Shifting the density of four strictly correlated dipoles on 8 sites of a kagome lattice

A finite lattice model has four dipoles, at most one per site. Along two unit vectors at 60°, the sites are A (3,0), B (1,1), C (2,1), D (1,2), E (0,3), F (1,3), G (1,4), H (1,5):

     A
  B C
   D
  E F
     G
      H

The dipolar pair energy 200/r³ is rounded to w = 200, 38, 25, 11, 7, 5, 4, 3, 2 at squared distances r² = 1, 3, 4, 7, 9, 12, 13, 16, 19. For 0 ≤ x ≤ 0.8 the mean occupations are ρ = A 1 − x, B 1 − x, C 0.9 − x, D 0.6, E 0.2 + x, F 0.3, G x, H x. A plan is a mixture of configurations (lists of occupied sites) with these means, and V(x) is the least mean repulsion of any plan.

The pair energies are
   B   C   D   E   F   G   H
A 38 200  25   7  11   5   2
B    200 200  38  25   7   3
C        200  25  38  11   4
D            200 200  25   7
E                200  38  11
F                    200  25
G                        200

Lower bounds. For a potential u on the sites, let c be the least of repulsion minus summed u over the 70 configurations. Averaging over a plan gives V(x) ≥ c + Σ u_i ρ_i(x), a line of slope u_E + u_G + u_H − u_A − u_B − u_C. Each u below is optimal at the stated x, and a configuration that attains c is in brackets.
1. At x = 0, u = (249, 426, 588, 575, 220, 224, 25, 0) has c = 863 − 1838 = −975 (ABCD) and Σuρ = 1660.4 − 1018x, so V ≥ 685.4 − 1018x.
2. At x = 0.8, u = (0, 46, 41, 233, 228, 394, 386, 181) has c = 300 − 847 = −547 (ADEG) and Σuρ = 386.5 + 708x, so V ≥ −160.5 + 708x.
3. Lines 1 and 2 cross at x ≈ 0.49, where u = (35, 225, 230, 401, 225, 243, 48, 0) has c = 300 − 709 = −409 (ABDG) and Σuρ = 825.5 − 217x, so V ≥ 416.5 − 217x.
4. Lines 1 and 3 cross at x ≈ 0.34, where u = (210, 242, 408, 408, 224, 232, 33, 0) has c = 499 − 1092 = −593 (ABDF) and Σuρ = 1178.4 − 603x, so V ≥ 585.4 − 603x.
5. Lines 2 and 3 cross at x ≈ 0.62, where u = (0, 194, 195, 370, 216, 226, 212, 164) has c = 300 − 798 = −498 (ADEG) and Σuρ = 702.5 + 203x, so V ≥ 204.5 + 203x.
6. Lines 1 and 4 cross at x ≈ 0.24, where u = (223, 399, 565, 552, 219, 227, 28, 0) has c = 512 − 1414 = −902 (ABCF) and Σuρ = 1573.6 − 940x, so V ≥ 671.6 − 940x.
7. Lines 3 and 4 cross at x ≈ 0.44, where u = (192, 225, 387, 395, 219, 237, 42, 0) has c = 300 − 854 = −554 (ABDG) and Σuρ = 1117.2 − 543x, so V ≥ 563.2 − 543x.
8. Lines 3 and 5 cross at x ≈ 0.50, where u = (0, 190, 191, 362, 204, 222, 204, 156) has c = 300 − 770 = −470 (ADEG) and Σuρ = 686.5 + 183x, so V ≥ 216.5 + 183x.
9. Lines 2 and 5 cross at x ≈ 0.72, where u = (0, 186, 187, 379, 225, 391, 377, 181) has c = 300 − 981 = −681 (ADEG) and Σuρ = 744 + 410x, so V ≥ 63 + 410x.
10. Lines 1 and 6 cross at x ≈ 0.18, where u = (227, 404, 566, 553, 220, 224, 25, 0) has c = 508 − 1417 = −909 (ABCE) and Σuρ = 1583.4 − 952x, so V ≥ 674.4 − 952x.
11. Lines 4 and 6 cross at x ≈ 0.26, where u = (223, 255, 421, 408, 224, 232, 33, 0) has c = 512 − 1131 = −619 (ABCF) and Σuρ = 1216.1 − 642x, so V ≥ 597.1 − 642x.
12. Lines 4 and 7 cross at x = 0.37, where u = (200, 237, 399, 403, 223, 237, 38, 0) has c = 499 − 1077 = −578 (ABDF) and Σuρ = 1153.6 − 575x, so V ≥ 575.6 − 575x.
13. Lines 5 and 9 cross at x ≈ 0.68, where u = (0, 194, 195, 387, 233, 243, 229, 181) has c = 300 − 849 = −549 (ADEG) and Σuρ = 721.2 + 254x, so V ≥ 172.2 + 254x.
14. Lines 7 and 12 cross at x ≈ 0.39, where u = (196, 229, 391, 395, 219, 233, 38, 0) has c = 300 − 858 = −558 (ABDG) and Σuρ = 1127.6 − 559x, so V ≥ 569.6 − 559x.

Upper bounds. At both ends, and wherever the highest line changes, a plan attains it:
x = 0: 0.5 ABCD + 0.2 ABCE + 0.2 ABCF + 0.1 ABDF costs 0.5·863 + 0.2·508 + 0.2·512 + 0.1·499 = 685.4.
Lines 1 and 10, x = 11/66 = 1/6: 0.2 ABCE + 0.2 ABCF + 1/6 ABDG + 1/6 ACDE + 1/6 BCDH + 0.1 ABDF costs 0.2·508 + 0.2·512 + (1/6)·300 + (1/6)·657 + (1/6)·614 + 0.1·499 = 7736/15.
Lines 10 and 6, x = 2.8/12 = 7/30: 7/30 ABDG + 7/30 ACDE + 0.2 ABCF + 0.2 BCEH + 0.1 ABDF + 1/30 BCDH costs (7/30)·300 + (7/30)·657 + 0.2·512 + 0.2·281 + 0.1·499 + (1/30)·614 = 6784/15.
Lines 6 and 11, x = 74.5/298 = 0.25: 0.25 BCEH + 0.2 ABDG + 0.2 ACDE + 0.15 ABCF + 0.15 ABDF + 0.05 ACDG costs 0.25·281 + 0.2·300 + 0.2·657 + 0.15·512 + 0.15·499 + 0.05·466 = 436.6.
Lines 11 and 4, x = 11.7/39 = 0.3: 0.3 BCEH + 0.2 ABDF + 0.2 ABDG + 0.1 ACDE + 0.1 ACDG + 0.1 ACEF costs 0.3·281 + 0.2·499 + 0.2·300 + 0.1·657 + 0.1·466 + 0.1·481 = 404.5.
Lines 4 and 12, x = 9.8/28 = 0.35: 0.35 ABDG + 0.2 ACEF + 0.2 BCEH + 0.15 CDEH + 0.1 ABDF costs 0.35·300 + 0.2·481 + 0.2·281 + 0.15·447 + 0.1·499 = 374.35.
Lines 12 and 14, x = 6/16 = 0.375: 0.375 ABDG + 0.225 CDEH + 0.15 ACEF + 0.1 ABEF + 0.1 BCEH + 0.05 BCFH costs 0.375·300 + 0.225·447 + 0.15·481 + 0.1·319 + 0.1·281 + 0.05·295 = 359.975.
Lines 14 and 7, x = 6.4/16 = 0.4: 0.3 ABDG + 0.2 CDEH + 0.1 ABEF + 0.1 ACEF + 0.1 ADEH + 0.1 BCEG + 0.1 BCFH costs 0.3·300 + 0.2·447 + 0.1·319 + 0.1·481 + 0.1·252 + 0.1·319 + 0.1·295 = 346.
Lines 7 and 3, x = 146.7/326 = 0.45: 0.3 BCEG + 0.2 ADFH + 0.15 ABDG + 0.15 CDEH + 0.1 ABEF + 0.1 ADEH costs 0.3·319 + 0.2·270 + 0.15·300 + 0.15·447 + 0.1·319 + 0.1·252 = 318.85.
Lines 3 and 8, x = 200/400 = 0.5: 0.4 BCEG + 0.2 ADEH + 0.2 ADFH + 0.1 ADEG + 0.1 BDFH costs 0.4·319 + 0.2·252 + 0.2·270 + 0.1·300 + 0.1·460 = 308.
Lines 8 and 5, x = 12/20 = 0.6: 0.3 ADEG + 0.2 BDGH + 0.2 CEFH + 0.1 ADEH + 0.1 BCEG + 0.1 BEFH costs 0.3·300 + 0.2·442 + 0.2·303 + 0.1·252 + 0.1·319 + 0.1·302 = 326.3.
Lines 5 and 13, x = 32.3/51 = 19/30: 11/30 ADEG + 0.2 BEFH + 1/6 BDGH + 0.1 CEFH + 0.1 CEGH + 1/15 CDEH costs (11/30)·300 + 0.2·302 + (1/6)·442 + 0.1·303 + 0.1·289 + (1/15)·447 = 4996/15.
Lines 13 and 9, x = 109.2/156 = 0.7: 0.3 ADEG + 0.2 BEFH + 0.2 DEGH + 0.1 BDGH + 0.1 CEFH + 0.1 CEGH costs 0.3·300 + 0.2·302 + 0.2·481 + 0.1·442 + 0.1·303 + 0.1·289 = 350.
Lines 9 and 2, x = 223.5/298 = 0.75: 0.35 DEGH + 0.25 BEFH + 0.2 ADEG + 0.15 CEGH + 0.05 ADFG costs 0.35·481 + 0.25·302 + 0.2·300 + 0.15·289 + 0.05·466 = 370.5.
x = 0.8: 0.5 DEGH + 0.2 BEFH + 0.1 ADEG + 0.1 AEFG + 0.1 CEGH costs 0.5·481 + 0.2·302 + 0.1·300 + 0.1·461 + 0.1·289 = 405.9.
Mixing neighbouring plans attains it in between, so V is exact throughout. Its greatest sag below its end-to-end chord is 209.33, and relative to that the largest gap was 59% with 2 lines, 24% with 3 or 4, 3.9% with 5 to 8, 1.2% with 9 to 12 and 0.096% with 13.

At a kink two potentials are optimal, so their difference stops a combination of counts n from fluctuating:
x | slope | in every optimal plan
1/6 | −1018 → −952 | n(EFGH) = 1
7/30 | −952 → −940 | 4n(FG) + n(H) − 3n(A) − 4n(B) = −3
0.25 | −940 → −642 | 149n(EFG) + 144n(AH) = 293
0.3 | −642 → −603 | n(ABC) = 2
0.35 | −603 → −575 | 10n(FG) + 5n(H) + 4n(E) − 4n(C) − 5n(A) = 5, and also n(FGH) = 1
0.375 | −575 → −559 | 2n(GH) + n(AEF) = 3
0.4 | −559 → −543 | 2n(FG) + n(DEH) = 3
0.45 | −543 → −217 | 163n(AC) + 6n(BH) = 169
0.5 | −217 → 183 | 195n(GH) + 18n(EF) + 4n(AB) = 217, and also n(AB) = 1
0.6 | 183 → 203 | 2n(E) + n(DGH) − n(A) = 3, and also n(EGH) = 2
19/30 | 203 → 254 | n(ABC) = 1
0.7 | 254 → 410 | 39n(FG) + 2n(AH) = 41
0.75 | 410 → 708 | 155n(G) + 149n(EF) + 146n(AH) + 6n(B) = 450, and also n(BCD) = 1
For any bias b between −217 and 183, V(x) − bx is least at x = 0.5.